Testing the harmonic approximation for a quadratic-plus-sextic potential in three dimensions

(a) A particle in three dimensions has H = −∇² + V with V = r⁶/2 + r² (ħ²/2m = 1). E₀ is its lowest energy. Let C be the estimate of E₀ from the harmonic approximation at the minimum of V. Prove or refute the claim E₀ ≥ C.
(b) As in (a), with V = 4r⁶ + r².
(c) As in (a), with V = 9r⁶ + r².

Bounds are rounded outwards (lower ones down, upper ones up). Gaps and percentages come from the rounded numbers as printed.

(a) The ground state has no node, so work among radial states. Here ∇²ψ = ψ″ + 2ψ′/r, with weight r².

V is least at r = 0, where V ≈ r², a 3-dimensional oscillator. So C = 3.

For real W(r), integrating ‖ψ′ + Wψ‖² by parts gives H = A†A + U, with A = d/dr + W and U = V + div W − W², where div W = W′ + 2W/r (it is enough to treat ψ that vanish near r = 0). As A†A ≥ 0, E₀ ≥ inf U, and a number lies under U if the difference can be written with no negative term. With W = ar, U = r⁶/2 + (1 − a²)r² + 3a, and inf U is largest near a = 1.55. For W = 3r/2,
  div W = 9/2 and W² = 9r²/4
  U = r⁶/2 − 5r²/4 + 9/2
  U − 29/8 = r⁶/2 − 5r²/4 + 7/8 = (r² − 1)²(r²/2 + 7/8) + r⁴/8 ≥ 0
so E₀ ≥ 29/8 = 3.625. That exceeds C, so the claim is true here.

Upper bound. The mean energy of any trial state is at least E₀. The state ψ = e^(−ar²/2) has ⟨rⁿ⁺²⟩/⟨rⁿ⟩ = (n + 3)/(2a), and kinetic energy 3a/2. So ⟨H⟩ = 3a/2 + 105/(16a³) + 3/(2a), which has a minimum near a = 2.04, and a = 2 gives E₀ ≤ 3 + 105/128 + 3/4 = 585/128 < 4.571.

A more flexible state does better. Take ψ = (1 + r²)φ with φ = e^(−3r²/2), so that ψ′/φ = −3r³ − r. Averaging over the normalized φ², ⟨rⁿ⁺²⟩/⟨rⁿ⟩ = (n + 3)/6, so ⟨r²⟩ = 1/2, ⟨r⁴⟩ = 5/12, ⟨r⁶⟩ = 35/72, ⟨r⁸⟩ = 35/48 and ⟨r¹⁰⟩ = 385/288. Then
  norm = ⟨r⁴ + 2r² + 1⟩ = 5/12 + 1 + 1 = 29/12
  kinetic = ⟨9r⁶ + 6r⁴ + r²⟩ = 35/8 + 5/2 + 1/2 = 59/8
  potential = ⟨r¹⁰/2 + r⁸ + 3r⁶/2 + 2r⁴ + r²⟩ = 385/576 + 35/48 + 35/48 + 5/6 + 1/2 = 1993/576
and E₀ ≤ (59/8 + 1993/576)/(29/12) = 6241/1392 < 4.484.

So 3.625 ≤ E₀ ≤ 4.484, a gap of 19% of the zero-point energy. Numerically (uncertified) E₀ ≈ 4.4637. On the same scale the lower bound misses it by 19%, and the upper bounds 4.571 and 4.484 by 2.4% and 0.45%. C = 3 lies below the numerical E₀ by 33% of that scale.

(b) V is least at r = 0, where V ≈ r², a 3-dimensional oscillator. So C = 3.

With W = ar, U = 4r⁶ + (1 − a²)r² + 3a, and inf U is largest near a = 2.39. For W = 2r,
  div W = 6 and W² = 4r²
  U = 4r⁶ − 3r² + 6
  U − 5 = 4r⁶ − 3r² + 1 = (r² − 1/2)²(4r² + 4) ≥ 0
so E₀ ≥ 5. That exceeds C, so the claim is true here.

Upper bound. The state ψ = e^(−ar²/2) has ⟨rⁿ⁺²⟩/⟨rⁿ⟩ = (n + 3)/(2a), and kinetic energy 3a/2. So ⟨H⟩ = 3a/2 + 105/(2a³) + 3/(2a), which has a minimum near a = 3.28, and a = 3 gives E₀ ≤ 9/2 + 35/18 + 1/2 = 125/18 < 6.95.

A more flexible state does better. Take ψ = (1 + 3r²/2)φ with φ = e^(−9r²/4), so that ψ′/φ = −27r³/4 − 3r/2. Averaging over the normalized φ², ⟨rⁿ⁺²⟩/⟨rⁿ⟩ = (n + 3)/9, so ⟨r²⟩ = 1/3, ⟨r⁴⟩ = 5/27, ⟨r⁶⟩ = 35/243, ⟨r⁸⟩ = 35/243 and ⟨r¹⁰⟩ = 385/2187. Then
  norm = ⟨9r⁴/4 + 3r² + 1⟩ = 5/12 + 1 + 1 = 29/12
  kinetic = ⟨729r⁶/16 + 81r⁴/4 + 9r²/4⟩ = 105/16 + 15/4 + 3/4 = 177/16
  potential = ⟨9r¹⁰ + 12r⁸ + 25r⁶/4 + 3r⁴ + r²⟩ = 385/243 + 140/81 + 875/972 + 5/9 + 1/3 = 551/108
and E₀ ≤ (177/16 + 551/108)/(29/12) = 6983/1044 < 6.69.

So 5.00 ≤ E₀ ≤ 6.69, a gap of 25% of the zero-point energy. Numerically (uncertified) E₀ ≈ 6.635. On the same scale the lower bound misses it by 25%, and the upper bounds 6.95 and 6.69 by 4.7% and 0.83%. C = 3 lies below the numerical E₀ by 55% of that scale.

(c) V is least at r = 0, where V ≈ r², a 3-dimensional oscillator. So C = 3.

With W = ar, U = 9r⁶ + (1 − a²)r² + 3a, and inf U is largest near a = 2.88. For W = 3r,
  div W = 9 and W² = 9r²
  U = 9r⁶ − 8r² + 9
  U − 6 = 9r⁶ − 8r² + 3 = 9r²(r² − 2/3)² + 12(r² − 1/2)² ≥ 0
so E₀ ≥ 6. That exceeds C, so the claim is true here.

Upper bound. The state ψ = e^(−ar²/2) has ⟨rⁿ⁺²⟩/⟨rⁿ⟩ = (n + 3)/(2a), and kinetic energy 3a/2. So ⟨H⟩ = 3a/2 + 945/(8a³) + 3/(2a), which has a minimum near a = 3.98, and a = 4 gives E₀ ≤ 6 + 945/512 + 3/8 = 4209/512 < 8.23.

A more flexible state does better. Take ψ = (1 + 12r²/5)φ with φ = e^(−3r²), so that ψ′/φ = −72r³/5 − 6r/5. Averaging over the normalized φ², ⟨rⁿ⁺²⟩/⟨rⁿ⟩ = (n + 3)/12, so ⟨r²⟩ = 1/4, ⟨r⁴⟩ = 5/48, ⟨r⁶⟩ = 35/576, ⟨r⁸⟩ = 35/768 and ⟨r¹⁰⟩ = 385/9216. Then
  norm = ⟨144r⁴/25 + 24r²/5 + 1⟩ = 3/5 + 6/5 + 1 = 14/5
  kinetic = ⟨5184r⁶/25 + 864r⁴/25 + 36r²/25⟩ = 63/5 + 18/5 + 9/25 = 414/25
  potential = ⟨1296r¹⁰/25 + 216r⁸/5 + 369r⁶/25 + 24r⁴/5 + r²⟩ = 693/320 + 63/32 + 287/320 + 1/2 + 1/4 = 185/32
and E₀ ≤ (414/25 + 185/32)/(14/5) = 17873/2240 < 7.98.

So 6.00 ≤ E₀ ≤ 7.98, a gap of 25% of the zero-point energy. Numerically (uncertified) E₀ ≈ 7.925. On the same scale the lower bound misses it by 24%, and the upper bounds 8.23 and 7.98 by 3.8% and 0.69%. C = 3 lies below the numerical E₀ by 62% of that scale.